A strict-correlation bound on the ground state of three electrons hopping on 10 sites of a square lattice

A finite lattice model has three spin-½ electrons, at most two per site. The sites are A (0,0), B (1,0), C (2,0), D (0,1), E (1,1), F (2,1), G (3,1), H (1,2), J (2,2), K (3,2):

  A B C
  D E F G
    H J K

The Coulomb pair energy 36/r is rounded to w = 36, 25, 18, 16, 13, 12, 11, 10 at squared distances r² = 1, 2, 4, 5, 8, 9, 10, 13. A pair on one site has w = 70. With n_i counting the particles on site i, the Hamiltonian is Ĥ = T + W, where W is the total repulsion and T hops with amplitude −t = −5 along the bonds AB, AD, BC, BE, CF, DE, EF, EH, FG, FJ, GK, HJ, JK. E₀ is its lowest eigenvalue.

Bounds are rounded outwards (lower ones down, upper ones up). Gaps come from the printed numbers.

The pair energies are
   A  B  C  D  E  F  G  H  J  K
A 70 36 18 36 25 16 11 16 13 10
B    70 36 25 36 25 16 18 16 13
C       70 16 25 36 25 16 18 16
D          70 36 18 12 25 16 11
E             70 36 18 36 25 16
F                70 36 25 36 25
G                   70 16 25 36
H                      70 36 18
J                         70 36
K                            70

Upper bounds. Without hopping, a best configuration (list of occupied sites) is AGH, with repulsion 11 + 16 + 16 = 43, so E₀ ≤ 43. A trial vector from diagonalizing 450 states of least |S_z| gives E₀ ≤ 25.16, with ⟨n⟩ = A 0.56, B 0.20, C 0.26, D 0.31, E 0.17, F 0.17, G 0.31, H 0.26, J 0.20, K 0.56. Gaps are relative to the 17.84 that hopping gains.

Lower bounds. For any potential u, Ĥ = (T + Σ u_i n_i) + (W − Σ u_i n_i). The first part describes free fermions, and is at least the sum of its lowest filled levels, which are rounded down here. The second is classical, and is at least its minimum over the 210 configurations.
1. Take u = 0. The filled levels sum to −2·14.17 − 9.17 = −37.51. The classical minimum is 43, at AGH (tied with CDK). So E₀ ≥ 5.49 (gap 110%).
2. Take the mean field of the trial occupations, Σ_{j≠i} w_ij ⟨n_j⟩ + 35⟨n_i⟩, rounded and shifted: u = (0, 10, 1, 4, 15, 15, 4, 1, 10, 0). The filled levels sum to −2·7.30 − 5.38 = −19.98. The classical minimum is 57 − 24 = 33, at BDJ (tied with BGJ). So E₀ ≥ 13.02 (gap 68%).
3. Maximize over u, which is Kohn–Sham theory with the strictly correlated functional, and round: u = (0, 7, 1, 3, 12, 12, 3, 1, 7, 0). The filled levels sum to −2·8.48 − 6.11 = −23.07. The classical minimum is 54 − 15 = 39, at AEG (tied with 9 others). So E₀ ≥ 15.93 (gap 52%).

Before u is rounded, mixtures of the free ground states and of the classical minima share one density, A 0.51, B 0.27, C 0.22, D 0.30, E 0.20, F 0.20, G 0.30, H 0.22, J 0.27, K 0.51 (uncertified). The determinant of the filled levels is itself a trial state, with energy at most 36.7. The gap of 9.23 has two sources: the trial vector lies 4.41 above step 3's sum of levels and 4.82 above its classical minimum. Eight of the vector's likeliest configurations are
configuration | repulsion W | Σu | W − Σu above its minimum | probability
AGH | 11 + 16 + 16 = 43 | 4 | 0 | 0.076
CDK | 16 + 16 + 11 = 43 | 4 | 0 | 0.076
ACK | 18 + 10 + 16 = 44 | 1 | 4 | 0.067
AHK | 16 + 10 + 18 = 44 | 1 | 4 | 0.067
AEK | 25 + 10 + 16 = 51 | 12 | 0 | 0.053
AFK | 16 + 10 + 25 = 51 | 12 | 0 | 0.053
AGJ | 11 + 13 + 25 = 49 | 10 | 0 | 0.037
BDK | 25 + 13 + 11 = 49 | 10 | 0 | 0.037

Changing the hopping, with u optimized anew and each gap relative to that hopping's gain:
t | E₀ ≥, with u = 0 | E₀ ≥, best u | E₀ ≤ | gap
1 | 35.5 | 39.87 | 41.81 | 163%
2 | 28.0 | 34.79 | 39.11 | 111%
5 | 5.4 | 15.93 | 25.16 | 52%
8 | −17.0 | −4.84 | 7.03 | 33%
20 | −107.0 | −90.92 | −76.10 | 12%
80 | −557.0 | −538.37 | −521.00 | 3.1%